Delsarte–Yudin and Cohn–Woo three-point bounds for 23 particles on the sphere S² with the Riesz repulsion 1/r⁴

N = 23 classical particles lie on the unit sphere in ℝ³, and r is the chord between two. The energy E sums 1/r⁴ over all 253 pairs, and E₀ is its minimum.

Bounds are rounded outwards (lower ones down, upper ones up). The percentages that pairs and triples leave or close come from the printed bounds, and shares of the slack are rounded so that they add up.

With t = x·y = 1 − r²/2, a pair has f(t) = 1/(2 − 2t)². The zonal polynomials of S² are P₁ = t, P₂ = (3t² − 1)/2, P₃ = (5t³ − 3t)/2, P₄ = (35t⁴ − 30t² + 3)/8, P₅ = (63t⁵ − 70t³ + 15t)/8, P₆ = (231t⁶ − 315t⁴ + 105t² − 5)/16, … By the addition theorem, each structure factor S_k = 1 + (2/23) Σ_pairs P_k(t) is a sum of squares. For h = Σ c_k P_k,
E = 264.5 c₀ − 11.5 h(1) + Σ_pairs (f − h) + 11.5 Σ_(k≥1) c_k S_k,
so E₀ ≥ 264.5 c₀ − 11.5 h(1) if h ≤ f and c₁, c₂, … ≥ 0.

Where should h touch f? The uniform moments are ⟨t^j⟩ = 0, 1/3, 0, 1/5, 0, 1/7, 0, 1/9, … If S₁ to S_m vanished, a particle's 22 partners would have Σ t^j = 23⟨t^j⟩ − 1 = −1, 20/3, −1, 18/5, −1, 16/7, −1, 14/9, … up to j = m. Rule m, the Gauss or Radau quadrature for these sums, puts w partners at each root t of a polynomial. As f's derivatives are nonnegative, its Hermite interpolant there is an h ≤ f. Each has c_k ≥ 0, and proves E₀ ≥ 11.5 Σ w f. The last column is the rule's own 1 + Σ w P_(m+1)(t), which no real configuration can make negative. All entries are calculated from the unrounded t and w.
m | polynomial | t (w) | f(t) | lower bound | S_(m+1)
1 | 22t + 1 | −1/22 (22) | 0.2287 | 57 | −9.9
2 | (t + 1)(63t − 17) | −1 (5.46), 0.270 (16.54) | 0.06250, 0.4689 | 93 | −10
3 | 57t² + 6t − 17 | −0.601 (10.86), 0.496 (11.14) | 0.09750, 0.9843 | 138.3 | −6.6
4 | (t + 1)(85t² − 22t − 17) | −1 (2.39), −0.336 (11.05), 0.595 (8.57) | 0.06250, 0.1400, 1.524 | 169.6 | −6.3
5 | 70t³ + 15t² − 36t − 3 | −0.794 (5.84), −0.082 (9.48), 0.661 (6.67) | 0.07768, 0.2137, 2.180 | 195.8 | −3.8
6 | (t + 1)(385t³ − 45t² − 165t + 9) | −1 (1.26), −0.627 (6.69), 0.054 (8.25), 0.689 (5.81) | 0.06250, 0.09449, 0.2794, 2.591 | 207.65 | −2.2
7 | 245t⁴ + 140t³ − 150t² − 60t + 9 | −0.899 (2.96), −0.491 (6.21), 0.119 (7.35), 0.699 (5.48) | 0.06933, 0.1125, 0.3223, 2.754 | 211.27 | 1.9
At m = 8, the rule has a root outside (−1, 1). Rule 7 has S₉ = 7.0, S₁₀ = −0.90, S₁₁ = −1.7, S₁₂ = 1.4, S₁₃ = −0.024. Imposing S_k ≥ 0 up to k = 24 gives 212.24.

For an explicit h of degree 5, round the nodes to −0.8, −0.8, −0.1, −0.1, 0.65, 0.65 (doubled where h is tangent). Calculated unrounded and shown to 3 decimals, f's divided differences are
order 0: 0.077, 0.077, 0.207, 0.207, 2.041, 2.041
order 1: 0.086, 0.185, 0.376, 2.446, 11.662
order 2: 0.142, 0.272, 2.76, 12.288
order 3: 0.187, 1.715, 12.704
order 4: 1.054, 7.579
order 5: 4.5
h = 0.077 + 0.086(t + 0.8) + 0.142(t + 0.8)² + 0.187(t + 0.8)²(t + 0.1) + 1.054(t + 0.8)²(t + 0.1)² + 4.5(t + 0.8)²(t + 0.1)²(t − 0.65)
= 0.236 + 0.221t − 0.707t² + 1.185t³ + 6.229t⁴ + 4.5t⁵
= 1.246 + 2.86 P₁ + 3.088 P₂ + 2.474 P₃ + 1.424 P₄ + 0.571 P₅.
Here f − h = (t + 0.8)²(t + 0.1)²(t − 0.65)² f⁽⁶⁾(ξ)/720 ≥ 0, h(1) = 11.66 and E₀ ≥ 195.

Could real particles follow rule 7? Call its shells A, B, C, D. The polynomials ℓ_a = Σ ℓ_ak P_k that are 1 on shell a and 0 on the others are 0.1028 − 0.4247 P₁ + 0.3287 P₂ − 0.6022 P₃, 0.344 − 0.1754 P₁ + 0.1821 P₂ + 1.3508 P₃, 0.2164 − 0.1949 P₁ − 1.2799 P₂ − 1.1119 P₃, 0.3368 + 0.795 P₁ + 0.7691 P₂ + 0.3633 P₃. Sums of their products would be uniform averages, so a pair in shell c, at t, would carry 23 Σ ℓ_ak ℓ_bk P_k(t)/n_k − ℓ_a(1)δ_bc − ℓ_b(1)δ_ac triangles with the other sides a and b, where n_k = 1, 3, 5, 7 counts harmonics. The table uses the unrounded t and ℓ, and takes each triangle on one of its sides.
ab on c | Gram determinant | count
AA on A | −2.876 | −0.012
AB on A | −1.649 | 0.044
AC on A | −0.437 | −0.094
AD on A | 0.025 | 2.023
BB on A | −0.722 | −0.184
BC on A | 0.042 | 3.02
BD on A | 0.079 | 3.331
CC on A | 0.138 | 4.282
CD on A | −0.46 | 0.141
DD on A | −1.662 | −0.012
BB on B | 0.042 | 1.824
BC on B | 0.562 | 1.928
BD on B | 0.367 | 1.546
CC on B | 0.717 | 1.677
CD on B | 0.175 | 2.304
DD on B | −0.696 | 0.045
CC on C | 0.961 | 1.536
CD on C | 0.503 | 1.67
DD on C | 0.126 | 1.808
DD on D | 0.218 | 2.013
The count is negative for AA on A, AC on A, BB on A and DD on A. The count is positive, although a negative determinant forbids the triangle, for AB on A, CD on A and DD on B.

For three distinct particles x, y, z let u = x·y, v = x·z, p = y·z − uv and q = (1 − u²)(1 − v²). The zonal polynomials of the azimuths about x become Q₀ = 1, Q₁ = p, Q₂ = 2p² − q, Q₃ = 4p³ − 3pq, Q₄ = 8p⁴ − 8p²q + q², Q₅ = 16p⁵ − 20p³q + 5pq², … Averaged over triples, M_k[i, j] = 21⟨u^i v^j Q_k⟩ + ⟨u^(i+j) (1 − u²)^k⟩ is positive semidefinite, by the same addition theorem, and the Gram determinant requires q ≥ p². A semidefinite program adds this up to total degree D, and interval arithmetic verifies its bound.
D | moments | nearest shells t (w) with w > 0.06, uncertified | lower bound | seconds
14 | 146 | …, −0.48 (4.7), −0.09 (0.5), 0.0008 (3.4), 0.21 (4), 0.7 (5.3) | 212.27 | 7.0
16 | 203 | …, −0.04 (2.8), 0.16 (4.6), 0.33 (0.6), 0.68 (2.7), 0.72 (2.6) | 213.01 | 23

The best of 1000 numerical descents has, numerically, the point group D3, 5 kinds of site (6 + 6 + 6 + 3 + 2) and the Delaunay coordinations 5 (×12), 6 (×11), with t from −1 to 0.752. Its verified energy gives 213.01 ≤ E₀ ≤ 216.86. Pairs alone leave 2.1% of the upper bound. Triples close 0.6% of that at D = 14 and 16.7% at D = 16, leaving 1.8%.

At D = 16 the gain over pairs (uncertified) falls to 95% without q ≥ p², 89% without M₀, 17% without M₁, 41% without M₂, 32% without M₃, 86% without M₄ and 82% without M₅. These tests don't cover the other constraints. S₁ to S₁₀ are 0, 0.0013, 0, 0.0011, 0, 0.0054, 0.00015, 2.9, 4.7, 0 in the relaxed optimum (where 0 means under 10⁻⁴) and 0, 0.0024, 0.0041, 0.012, 0.0037, 0.020, 0.24, 3.0, 3.5, 0.59 in the trial. On the trial, the certificate's slack comes from penalized triangles (66%), M₁ (8%), the S_k (6%), M₀ (6%) and smaller terms (14%). No pair's slack can exceed the gap, so interval bounds on it show that a ground state has every r ≥ 0.45.